A sum of squares for two coupled anharmonic coordinates

(a) A particle in two dimensions has H = −∇² + V with V = x²y²/4 + x²/4 − xy/2 + y²/4 (ħ²/2m = 1). E₀ is its lowest energy. Enclose E₀ between a sum of squares and a Gaussian.
(b) As in (a), with V = x²y²/4 + x²/4 − xy/2 + 2y².
(c) As in (a), with V = x²y²/4 + x²/4 − xy/2 + 4y².

Bounds are rounded outwards (lower ones down, upper ones up). Gaps and percentages come from the rounded numbers as printed.

(a) For any real vector field W, H = ΣAᵢ†Aᵢ + U with Aᵢ = ∂ᵢ + Wᵢ and U = V + div W − |W|². So E₀ ≥ min U.

W = (x/2, y/2) has div W = 1 and |W|² = x²/4 + y²/4, so
  U = x²y²/4 − xy/2 + 1
    = (1/4)(xy − 1)² + 3/4
and E₀ ≥ 3/4 = 0.75.

W = (7x/15 − y/6, 7y/15 − x/6) has div W = 14/15 and |W|² = 221x²/900 − 14xy/45 + 221y²/900, so
  U = x²y²/4 + x²/225 − 17xy/90 + y²/225 + 14/15
    = (1/4)(xy − 17/45)² + x²/225 + y²/225 + 7271/8100
and E₀ ≥ 7271/8100 > 0.897.

Upper bound. Let ψ² be Gaussian with covariance C = [[α, κ], [κ, β]] and mean 0, so that its kinetic energy is tr C⁻¹/4. Here ⟨V⟩ = αβ/4 + κ²/2 + α/4 − κ/2 + β/4. With α = 1, β = 2/3 and κ = 1/6, E₀ ≤ (6/23 + 9/23) + (13/72 + 1/4 − 1/12 + 1/6) = 1931/1656 < 1.167.

So 0.897 ≤ E₀ ≤ 1.167, a gap of 24% of the zero-point energy. Numerically (uncertified) E₀ ≈ 1.1251. On the same scale the lower bounds 0.750 and 0.897 miss it by 33% and 20%, and the upper by 3.7%.

(b) W = (7x/16, 7y/16) has div W = 7/8 and |W|² = 49x²/256 + 49y²/256, so
  U = x²y²/4 + 15x²/256 − xy/2 + 463y²/256 + 7/8
    = x²y²/4 + (15/256)(x − 64y/15)² + 2849y²/3840 + 7/8
and E₀ ≥ 7/8 = 0.875.

W = (5x/12, 4y/3) has div W = 7/4 and |W|² = 25x²/144 + 16y²/9, so
  U = x²y²/4 + 11x²/144 − xy/2 + 2y²/9 + 7/4
    = (1/4)(xy − 1/2)² + (11/144)(x − 18y/11)² + 7y²/396 + 27/16
and E₀ ≥ 27/16 > 1.687.

Upper bound. Here ⟨V⟩ = αβ/4 + κ²/2 + α/4 − κ/2 + 2β. With α = 5/6, β = 1/3 and κ = 0, E₀ ≤ (3/10 + 3/4) + (5/72 + 5/24 + 2/3) = 359/180 < 1.995.

So 1.687 ≤ E₀ ≤ 1.995, a gap of 16% of the zero-point energy. Numerically (uncertified) E₀ ≈ 1.9756. On the same scale the lower bounds 0.875 and 1.687 miss it by 56% and 15%, and the upper by 0.98%.

(c) W = (x/2, y/2) has div W = 1 and |W|² = x²/4 + y²/4, so
  U = x²y²/4 − xy/2 + 15y²/4 + 1
    = (1/4)(xy − 1)² + 15y²/4 + 3/4
and E₀ ≥ 3/4 = 0.75.

W = (2x/5, 19y/10) has div W = 23/10 and |W|² = 4x²/25 + 361y²/100, so
  U = x²y²/4 + 9x²/100 − xy/2 + 39y²/100 + 23/10
    = (1/4)(xy − 1/3)² + (9/100)(x − 50y/27)² + 659y²/8100 + 409/180
and E₀ ≥ 409/180 > 2.272.

Upper bound. Here ⟨V⟩ = αβ/4 + κ²/2 + α/4 − κ/2 + 4β. With α = 1, β = 1/4 and κ = 0, E₀ ≤ (1/4 + 1) + (1/16 + 1/4 + 1) = 41/16 < 2.563.

So 2.272 ≤ E₀ ≤ 2.563, a gap of 11% of the zero-point energy. Numerically (uncertified) E₀ ≈ 2.5473. On the same scale the lower bounds 0.750 and 2.272 miss it by 71% and 11%, and the upper by 0.62%.